Pair creation of bosons on a square with a triangular roof

The a are boson annihilation operators. Enclose the lowest eigenvalue E₀ of
  (a) H = 7a₁†a₁ + 7a₂†a₂ + 7a₃†a₃ + 7a₄†a₄ + 9a₅†a₅ − (2a₁a₂ − a₁a₄ + 2a₁a₅ − a₂a₃ + 2a₂a₅ − 2a₃a₄ + h.c.)
  (b) H = 5a₁†a₁ + 5a₂†a₂ + 5a₃†a₃ + 5a₄†a₄ + 5a₅†a₅ + (a₁a₂ + a₁a₄ + a₁a₅ + a₂a₃ + a₂a₅ + a₃a₄ + h.c.)
  (c) H = 10a₁†a₁ + 10a₂†a₂ + 10a₃†a₃ + 10a₄†a₄ + 7a₅†a₅ − (2a₁a₂ − a₁a₄ + 2a₁a₅ − a₂a₃ + 2a₂a₅ + 2a₃a₄ + h.c.)

Bounds are rounded outwards (lower ones down, upper ones up). Percentages come from the rounded numbers as printed.

(a) Write |A|² for A†A, and share each pair term between the squares of its two sites:
  |12a₁ − 2a₂† + a₄† − 2a₅†|² = 9 + 144a₁†a₁ + 4a₂†a₂ + a₄†a₄ + 4a₅†a₅ − (24a₁a₂ − 12a₁a₄ + 24a₁a₅ + 2a₄†a₂ − 4a₅†a₂ + 2a₅†a₄ + h.c.)
  |−2a₁† + 12a₂ + a₃† − 2a₅†|² = 9 + 4a₁†a₁ + 144a₂†a₂ + a₃†a₃ + 4a₅†a₅ − (24a₁a₂ + 2a₃†a₁ − 4a₅†a₁ − 12a₂a₃ + 24a₂a₅ + 2a₅†a₃ + h.c.)
  |a₂† + 12a₃ + 2a₄†|² = 5 + a₂†a₂ + 144a₃†a₃ + 4a₄†a₄ + (12a₂a₃ + 2a₄†a₂ + 24a₃a₄ + h.c.)
  |a₁† + 2a₃† + 12a₄|² = 5 + a₁†a₁ + 4a₃†a₃ + 144a₄†a₄ + (2a₃†a₁ + 12a₁a₄ + 24a₃a₄ + h.c.)
  |−a₁† − a₂† + 8a₅|² = 2 + a₁†a₁ + a₂†a₂ + 64a₅†a₅ + (a₂†a₁ − 8a₁a₅ − 8a₂a₅ + h.c.)
Subtracting these from H with weights 1/24, 1/24, 1/24, 1/24, 1/8 leaves R, where
  24R = −34 + 16a₁†a₁ + 16a₂†a₂ + 19a₃†a₃ + 19a₄†a₄ + 16a₅†a₅ − (3a₂†a₁ + 4a₅†a₁ + 4a₅†a₂ − 2a₅†a₃ − 2a₅†a₄ + h.c.).
Its quadratic part is diagonally dominant, hence nonnegative, so E₀ ≥ −17/12 ≥ −1.4167.

For an upper bound, take (16 + 2a₁†a₂† − a₁†a₄† + 2a₁†a₅† − a₂†a₃† + 2a₂†a₅† − 2a₃†a₄†)|0⟩. With amplitudes v₀ and vᵢⱼ, pair couplings g and frequencies ω, the energy is 2v₀Σ gᵢⱼvᵢⱼ + Σ (ωᵢ + ωⱼ)vᵢⱼ² over the squared norm. So ⟨H⟩ = [32·(−18) + 14·4 + 14 + 16·4 + 14 + 16·4 + 14·4]/274 = −154/137 ≤ −1.1240.

Hence −1.4167 ≤ E₀ ≤ −1.1240, a gap of 26% of the trial energy's depth below the vacuum (at 0). Numerically (uncertified) E₀ ≈ −1.2805, so the upper bound has 53% of the slack.

(b) Take
  |8a₁ + a₂† + a₄† + a₅†|² = 3 + 64a₁†a₁ + a₂†a₂ + a₄†a₄ + a₅†a₅ + (8a₁a₂ + 8a₁a₄ + 8a₁a₅ + a₄†a₂ + a₅†a₂ + a₅†a₄ + h.c.)
  |a₁† + 8a₂ + a₃† + a₅†|² = 3 + a₁†a₁ + 64a₂†a₂ + a₃†a₃ + a₅†a₅ + (8a₁a₂ + a₃†a₁ + a₅†a₁ + 8a₂a₃ + 8a₂a₅ + a₅†a₃ + h.c.)
  |a₂† + 8a₃ + a₄†|² = 2 + a₂†a₂ + 64a₃†a₃ + a₄†a₄ + (8a₂a₃ + a₄†a₂ + 8a₃a₄ + h.c.)
  |a₁† + a₃† + 8a₄|² = 2 + a₁†a₁ + a₃†a₃ + 64a₄†a₄ + (a₃†a₁ + 8a₁a₄ + 8a₃a₄ + h.c.)
  |a₁† + a₂† + 8a₅|² = 2 + a₁†a₁ + a₂†a₂ + 64a₅†a₅ + (a₂†a₁ + 8a₁a₅ + 8a₂a₅ + h.c.)
Subtracting these from H with weights 1/16, 1/16, 1/16, 1/16, 1/16 leaves R, where
  16R = −12 + 13a₁†a₁ + 13a₂†a₂ + 14a₃†a₃ + 14a₄†a₄ + 14a₅†a₅ − (a₂†a₁ + 2a₃†a₁ + a₅†a₁ + 2a₄†a₂ + a₅†a₂ + a₅†a₃ + a₅†a₄ + h.c.).
Its quadratic part is diagonally dominant, hence nonnegative, so E₀ ≥ −3/4 = −0.75.

For an upper bound, take (10 − a₁†a₂† − a₁†a₄† − a₁†a₅† − a₂†a₃† − a₂†a₅† − a₃†a₄†)|0⟩. So ⟨H⟩ = [20·(−6) + 10 + 10 + 10 + 10 + 10 + 10]/106 = −30/53 ≤ −0.5660.

Hence −0.75 ≤ E₀ ≤ −0.5660, a gap of 33% of the trial energy's depth below the vacuum (at 0). Numerically E₀ ≈ −0.6315, so the lower bound has 64% of the slack.

(c) Take
  |18a₁ − 2a₂† + a₄† − 2a₅†|² = 9 + 324a₁†a₁ + 4a₂†a₂ + a₄†a₄ + 4a₅†a₅ − (36a₁a₂ − 18a₁a₄ + 36a₁a₅ + 2a₄†a₂ − 4a₅†a₂ + 2a₅†a₄ + h.c.)
  |−2a₁† + 18a₂ + a₃† − 2a₅†|² = 9 + 4a₁†a₁ + 324a₂†a₂ + a₃†a₃ + 4a₅†a₅ − (36a₁a₂ + 2a₃†a₁ − 4a₅†a₁ − 18a₂a₃ + 36a₂a₅ + 2a₅†a₃ + h.c.)
  |a₂† + 18a₃ − 2a₄†|² = 5 + a₂†a₂ + 324a₃†a₃ + 4a₄†a₄ + (18a₂a₃ − 2a₄†a₂ − 36a₃a₄ + h.c.)
  |a₁† − 2a₃† + 18a₄|² = 5 + a₁†a₁ + 4a₃†a₃ + 324a₄†a₄ − (2a₃†a₁ − 18a₁a₄ + 36a₃a₄ + h.c.)
  |−a₁† − a₂† + 6a₅|² = 2 + a₁†a₁ + a₂†a₂ + 36a₅†a₅ + (a₂†a₁ − 6a₁a₅ − 6a₂a₅ + h.c.)
Subtracting these from H with weights 1/36, 1/36, 1/36, 1/36, 1/6 leaves R, where
  36R = −40 + 25a₁†a₁ + 25a₂†a₂ + 31a₃†a₃ + 31a₄†a₄ + 28a₅†a₅ − (6a₂†a₁ − 4a₃†a₁ + 4a₅†a₁ − 4a₄†a₂ + 4a₅†a₂ − 2a₅†a₃ − 2a₅†a₄ + h.c.).
Its quadratic part is diagonally dominant, hence nonnegative, so E₀ ≥ −10/9 ≥ −1.1112.

For an upper bound, take (16 + 2a₁†a₂† − a₁†a₄† + 2a₁†a₅† − a₂†a₃† + 2a₂†a₅† + 2a₃†a₄†)|0⟩. So ⟨H⟩ = [32·(−18) + 20·4 + 20 + 17·4 + 20 + 17·4 + 20·4]/274 = −120/137 ≤ −0.8759.

Hence −1.1112 ≤ E₀ ≤ −0.8759, a gap of 27% of the trial energy's depth below the vacuum (at 0). Numerically E₀ ≈ −1.0107, so the upper bound has 57% of the slack.